Grand potential of free fermions on the square–hexagon–dodecagon lattice at T = 1/4

The infinite square–hexagon–dodecagon lattice has sites A to L in each cell (r₁,r₂). The bonds are A–B, A–C, A–L(0,−1), B–D, B–K(1,−1), C–D, C–E, D–F, E–G, E–H, F–I, F–J, G–J(−1,0), G–K, H–I, H–K, I–L, J–L and their translates, where a bare letter means cell 0. Spinless fermions hop with the one-particle matrix h, whose elements are −1 on every bond, with site energies 1 on A and −1 on B, C, D, E, F, G, H, I, J, K, L measured from the chemical potential. With Boltzmann's constant 1, bound W = −5/12 − T ln 2 − Ω, where Ω is the grand potential per site.

Bounds are rounded outwards (lower ones down, upper ones up), and the gaps between them come from the printed numbers.

Over h's eigenvalues ε, Ω = ⟨ε⟩/2 − T⟨ln 2cosh(ε/2T)⟩. So W is the mean of g(x) = (1/4) ln cosh(2√x) over the spectrum of x = h². As a sum of T ln(1 + x/ν²) over Matsubara frequencies ν, g has derivatives of alternating sign. The largest absolute row sum of h is 4, so x ≤ 16.

Summing the squares in a row of hᵏ gives the diagonal of h²ᵏ.
At A, h²: 4×1² = 4; h⁴: 4² + 2² + 4×1² = 24; h⁶: 2×7² + 6² + 4² + 4×2² + 8×1² = 174; h⁸: 24² + 18² + 2×11² + 2×10² + 2×6² + 4×4² + 2×3² + 7×2² + 4×1² = 1528.
At B and C, h²: 4×1² = 4; h⁴: 4² + 3×2² + 4×1² = 32; h⁶: 9² + 2×8² + 7² + 4² + 3×3² + 3×2² + 5×1² = 318.
At D, h²: 4×1² = 4; h⁴: 4² + 4×2² + 4×1² = 36; h⁶: 10² + 2×9² + 8² + 4×3² + 4×2² + 4×1² = 382; h⁸: 36² + 3×24² + 18² + 2×15² + 2×14² + 2×8² + 5×4² + 2×3² + 3×2² + 4×1² = 4432.
At E, I, J and K, h²: 4×1² = 4; h⁴: 4² + 4×2² + 4×1² = 36; h⁶: 10² + 2×9² + 8² + 6² + 3×3² + 3×2² + 5×1² = 406.
At F, G and H, h²: 4×1² = 4; h⁴: 4² + 4×2² + 4×1² = 36; h⁶: 10² + 2×9² + 8² + 6² + 4×3² + 3×2² + 4×1² = 414.
At L, h²: 4×1² = 4; h⁴: 4² + 3×2² + 4×1² = 32; h⁶: 2×9² + 8² + 2×6² + 2×3² + 3×2² + 6×1² = 334.

For k = 0, 1, …, the moments mₖ = ⟨xᵏ⟩ begin 1, 4, 34, 366, 4384, 166892/3, 731258, 29515652/3. The means of (16 − x)xᵏ begin 12, 30, 178, 1472, 43540/3, 476498/3.

A Gauss, Radau or Lobatto rule replaces the spectrum by a few weighted nodes with the same moments up to order K, fixing none, one or both ends of x's range as nodes. The others are the roots of a polynomial that is orthogonal under the weight which vanishes at those ends. The rule integrates a Hermite interpolant of g, whose remainder has one sign, so rules with a node at 0 give lower bounds and the others upper bounds.
K = 1: Lobatto gives (3/4) g(0) + (1/4) g(16), so W ≥ 0.456.
   Gauss gives g(4), so W ≤ 0.827.
K = 2: Radau gives (9/17) g(0) + (8/17) g(17/2), so W ≥ 0.604.
   Radau gives (8/9) g(5/2) + (1/9) g(16) ≈ 0.5491 + 0.2030, so W ≤ 0.753.
K = 3: Lobatto gives (309/712) g(0) + 0.5023 g(89/15) + (77/1208) g(16) ≈ 0 + 0.525 + 0.116, so W ≥ 0.641.
   Gauss, from the roots of 9x² − 115x + 154, gives 0.7453 g(1.520) + 0.2547 g(11.26) ≈ 0.332 + 0.383, so W ≤ 0.715.
K = 4: Radau, from the roots of 77x² − 1273x + 3775, gives 0.3446 g(0) + 0.4890 g(3.873) + 0.1664 g(12.66) ≈ 0 + 0.396 + 0.267, so W ≥ 0.663.
   Radau, from the roots of 309x² − 3081x + 3119, gives 0.6651 g(1.143) + 0.2954 g(8.827) + 0.03951 g(16) ≈ 0.243 + 0.388 + 0.072, so W ≤ 0.703.
K = 5: Lobatto, from the roots of 9357x² − 130038x + 312442, gives 0.3028 g(0) + 0.47500 g(3.0895) + 0.196975 g(10.8079) + 0.025224 g(16) ≈ 0 + 0.33525 + 0.28965 + 0.04608, so W ≥ 0.670.
   Gauss, from the roots of 3903x³ − 79320x² + 380380x − 253138, gives 0.5638 g(0.7908) + 0.3146 g(6.110) + 0.1216 g(13.42) ≈ 0.157 + 0.334 + 0.202, so W ≤ 0.693.
K = 6: Radau, from the roots of 379707x³ − 9173823x² + 61095127x − 96062647, gives 0.2563 g(0) + 0.43774 g(2.2782) + 0.2116 g(7.999) + 0.094371 g(13.883) ≈ 0 + 0.2548 + 0.2626 + 0.1595, so W ≥ 0.676.
   Radau, from the roots of 756855x³ − 13432323x² + 54327507x − 29413523, gives 0.5108 g(0.6386) + 0.3265 g(5.044) + 0.1463 g(12.07) + 0.01637 g(16) ≈ 0.121 + 0.310 + 0.229 + 0.030, so W ≤ 0.690.

Gaps are relative to the last row's midpoint, W ≈ 0.682, and some odd K are skipped.
K | W ≥ | W ≤ | gap/W
6 | 0.676 | 0.690 | 2.1%
7 | 0.6784 | 0.6857 | 1.1%
8 | 0.6797 | 0.6842 | 0.66%
10 | 0.6808 | 0.6825 | 0.25%
12 | 0.68123 | 0.68185 | 0.091%
14 | 0.68139 | 0.68164 | 0.037%
16 | 0.681456 | 0.681549 | 0.014%
18 | 0.681485 | 0.681524 | 0.0057%
20 | 0.681495 | 0.681512 | 0.0025%
These rules and 20 exact moments took 0.8 s. The high-temperature series begins 2 − 34/3 + 1952/15 − 596224/315 ≈ −1772, with growing terms. Over a range of T, K = 8 gives:
T | W ≥ | W ≤
1 | 0.391723 | 0.391725
1/2 | 0.55891 | 0.55915
1/4 | 0.6797 | 0.6842
1/8 | 0.746 | 0.763
1/16 | 0.780 | 0.806

Now reverse the hopping's sign on the F–J and H–K bonds.
The moments become 1, 4, 94/3, 294, 9056/3, 98152/3, …, first differing at m₂. With the same K for both models, it takes K = 8 to prove that this lowers Ω, by W ≥ 0.6869 against the old bound, W ≤ 0.6842.